A rational local energy for a three-term power-law potential in three dimensions

(a) A particle in three dimensions has H = −∇² + V with V = r/2 − 4/r + 6/r² (ħ²/2m = 1). E₀ is its lowest energy. Bound E₀ by Barta's inequality, with a polynomial factor in the positive function, and by a trial state.
(b) A particle in three dimensions has H = −∇² + V with V = r/2 − 4/r + 10/r² (ħ²/2m = 1). E₀ is its lowest energy with angular momentum ℓ = 1. The rest is as in (a).
(c) A particle in three dimensions has H = −∇² + V with V = r/2 − 4/r + 18/r² (ħ²/2m = 1). E₀ is its lowest energy with angular momentum ℓ = 3. The rest is as in (a).

Bounds are rounded outwards (lower ones down, upper ones up). Gaps and percentages come from the rounded numbers as printed.

(a) The ground state has no node, so work among radial states. Here ∇²ψ = ψ″ + 2ψ′/r, with weight r².

If ψ > 0 and U = Hψ/ψ, the energy of any gψ is ∫ψ²(g′² + Ug²) with the same weight, so E₀ ≥ inf U.

Take ψ = φ = r² e^(−5r/4). Then
  ψ′/φ = 2/r − 5/4
  ∇²ψ/φ = 25/16 − 15/(2r) + 6/r²
  U = r/2 − 25/16 + 7/(2r)
  r(U − 17/16) = r²/2 − 21r/8 + 7/2 = (1/2)(r − 21/8)² + 7/128 ≥ 0
so E₀ ≥ 17/16 > 1.062.

Take ψ = (1 + 3r/4)φ with φ = r² e^(−3r/2). Then
  ψ′/φ = −9r/8 + 3/4 + 2/r
  ∇²ψ/φ = 27r/16 − 27/4 + 6/r²
  U = (3r²/8 − 19r/16 + 15/4 + 1/(2r))/(1 + 3r/4)
  r(3r + 4)(U − 74/65) = 3r³/2 − 2123r²/260 + 679r/65 + 2 = (r − 14/5)²(3r/2 + 61/260) + 261/1625 ≥ 0
so E₀ ≥ 74/65 > 1.138.

Take ψ = (1 + r/8 + 13r²/20)φ with φ = r² e^(−9r/5). Then
  ψ′/φ = −117r²/100 + 19r/8 − 57/40 + 2/r
  ∇²ψ/φ = 1053r²/500 − 2259r/200 + 361/25 − 93/(10r) + 6/r²
  U = (13r³/40 − 4087r²/2000 + 1839r/200 − 276/25 + 121/(20r))/(1 + r/8 + 13r²/20)
  r(26r² + 5r + 40)(U − 247/200) = 13r⁴ − 2277r³/20 + 2893r²/8 − 491r + 242 = 13(r² − 2277r/520 + 43/10)² + (83521/260800)(r − 652/289)² + 5063r²/21190 ≥ 0
so E₀ ≥ 247/200 = 1.235.

Upper bound. The mean energy of any trial state is at least E₀. Take ψ = φ = r³ e^(−5r/3), so that ψ′/φ = 3/r − 5/3. Averaging over the normalized φ², ⟨rⁿ⁺¹⟩/⟨rⁿ⟩ = 3(n + 9)/10, so ⟨1/r²⟩ = 25/126, ⟨1/r⟩ = 5/12 and ⟨r⟩ = 27/10. Then
  kinetic = ⟨25/9 − 10/r + 9/r²⟩ = 25/9 − 25/6 + 25/14 = 25/63
  potential = ⟨r/2 − 4/r + 6/r²⟩ = 27/20 − 5/3 + 25/21 = 367/420
and E₀ ≤ 25/63 + 367/420 = 1601/1260 < 1.271.

So 1.235 ≤ E₀ ≤ 1.271, a gap of 4.7% of the zero-point energy (0.764). Numerically (uncertified) E₀ ≈ 1.2641. On the same scale the lower bounds 1.062, 1.138 and 1.235 miss it by 26%, 17% and 3.8%, and the upper by 0.90%.

(b) Writing ψ = rYf(r), with Y a spherical harmonic, makes f a radial function in 5 dimensions, with ∇²f = f″ + 4f′/r and weight r⁴.

If f > 0 and U = Hf/f, the energy of any gf is ∫f²(g′² + Ug²) with the same weight, so E₀ ≥ inf U.

Take f = φ = r² e^(−5r/4). Then
  f′/φ = 2/r − 5/4
  ∇²f/φ = 25/16 − 10/r + 10/r²
  U = r/2 − 25/16 + 6/r
  r(U − 15/8) = r²/2 − 55r/16 + 6 = (1/2)(r − 55/16)² + 47/512 ≥ 0
so E₀ ≥ 15/8 = 1.875.

Take f = (1 + r)φ with φ = r² e^(−3r/2). Then
  f′/φ = −3r/2 + 3/2 + 2/r
  ∇²f/φ = 9r/4 − 51/4 + 6/r + 10/r²
  U = (r²/2 − 7r/4 + 35/4)/(1 + r)
  (r + 1)(U − 31/16) = r²/2 − 59r/16 + 109/16 = (1/2)(r − 59/16)² + 7/512 ≥ 0
so E₀ ≥ 31/16 = 1.9375.

Take f = (1 − 13r/20 + r²/2)φ with φ = r² e^(−9r/5). It is positive, as r²/2 − 13r/20 + 1 = (1/2)(r − 13/20)² + 631/800. Then
  f′/φ = −9r²/10 + 317r/100 − 15/4 + 2/r
  ∇²f/φ = 81r²/50 − 6453r/500 + 1447/50 − 261/(10r) + 10/r²
  U = (r³/4 − 389r²/200 + 5703r/500 − 1067/50 + 78/(5r))/(1 − 13r/20 + r²/2)
  r(10r² − 13r + 20)(U − 51/25) = 5r⁴ − 593r³/10 + 6366r²/25 − 2338r/5 + 312 = (r − 2)²[5(r − 393/100)² + 653/6000] + (8/75)(r − 5)² ≥ 0
so E₀ ≥ 51/25 = 2.04.

Upper bound. Take f = φ = r^(15/4) e^(−7r/4), so that f′/φ = 15/(4r) − 7/4. Averaging over the normalized φ², ⟨rⁿ⁺¹⟩/⟨rⁿ⟩ = (2n + 25)/7, so ⟨1/r²⟩ = 7/69, ⟨1/r⟩ = 7/23 and ⟨r⟩ = 25/7. Then
  kinetic = ⟨49/16 − 105/(8r) + 225/(16r²)⟩ = 49/16 − 735/184 + 525/368 = 91/184
  potential = ⟨r/2 − 4/r + 10/r²⟩ = 25/14 − 28/23 + 70/69 = 1529/966
and E₀ ≤ 91/184 + 1529/966 = 349/168 < 2.0774.

So 2.0400 ≤ E₀ ≤ 2.0774, a gap of 4.5% of the height above the bottom of the well (0.834). Numerically (uncertified) E₀ ≈ 2.07402. On the same scale the lower bounds 1.8750, 1.9375 and 2.0400 miss it by 24%, 16% and 4.1%, and the upper by 0.41%.

(c) Writing ψ = r³Yf(r), with Y a spherical harmonic, makes f a radial function in 9 dimensions, with ∇²f = f″ + 8f′/r and weight r⁸.

Take f = φ = r² e^(−4r/3). Then
  f′/φ = 2/r − 4/3
  ∇²f/φ = 16/9 − 16/r + 18/r²
  U = r/2 − 16/9 + 12/r
  r(U − 223/72) = r²/2 − 39r/8 + 12 = (1/2)(r − 39/8)² + 15/128 ≥ 0
so E₀ ≥ 223/72 > 3.0972.

Take f = (1 − 7r/10 + r²/5)φ with φ = r² e^(−9r/5). It is positive, as r²/5 − 7r/10 + 1 = (1/5)(r − 7/4)² + 31/80. Then
  f′/φ = −9r²/25 + 103r/50 − 39/10 + 2/r
  ∇²f/φ = 81r²/125 − 2007r/250 + 742/25 − 213/(5r) + 18/r²
  U = (r³/10 − 499r²/500 + 966r/125 − 582/25 + 26/r)/(1 − 7r/10 + r²/5)
  r(2r² − 7r + 10)(U − 1621/500) = r⁴ − 2058r³/125 + 49987r²/500 − 13261r/50 + 260 = (r² − 1029r/125 + 161/10)² + (511/62500)(r − 4675/511)² + 54/511 ≥ 0
so E₀ ≥ 1621/500 = 3.242.

Upper bound. Take f = φ = r^(11/2) e^(−2r), so that f′/φ = 11/(2r) − 2. Averaging over the normalized φ², ⟨rⁿ⁺¹⟩/⟨rⁿ⟩ = (n + 20)/4, so ⟨1/r²⟩ = 8/171, ⟨1/r⟩ = 4/19 and ⟨r⟩ = 5. Then
  kinetic = ⟨4 − 22/r + 121/(4r²)⟩ = 4 − 88/19 + 242/171 = 134/171
  potential = ⟨r/2 − 4/r + 18/r²⟩ = 5/2 − 16/19 + 16/19 = 5/2
and E₀ ≤ 134/171 + 5/2 = 1123/342 < 3.2837.

So 3.2420 ≤ E₀ ≤ 3.2837, a gap of 3.5% of the height above the bottom of the well (1.20). Numerically (uncertified) E₀ ≈ 3.28094. On the same scale the lower bounds 3.0972 and 3.2420 miss it by 15% and 3.2%, and the upper by 0.23%.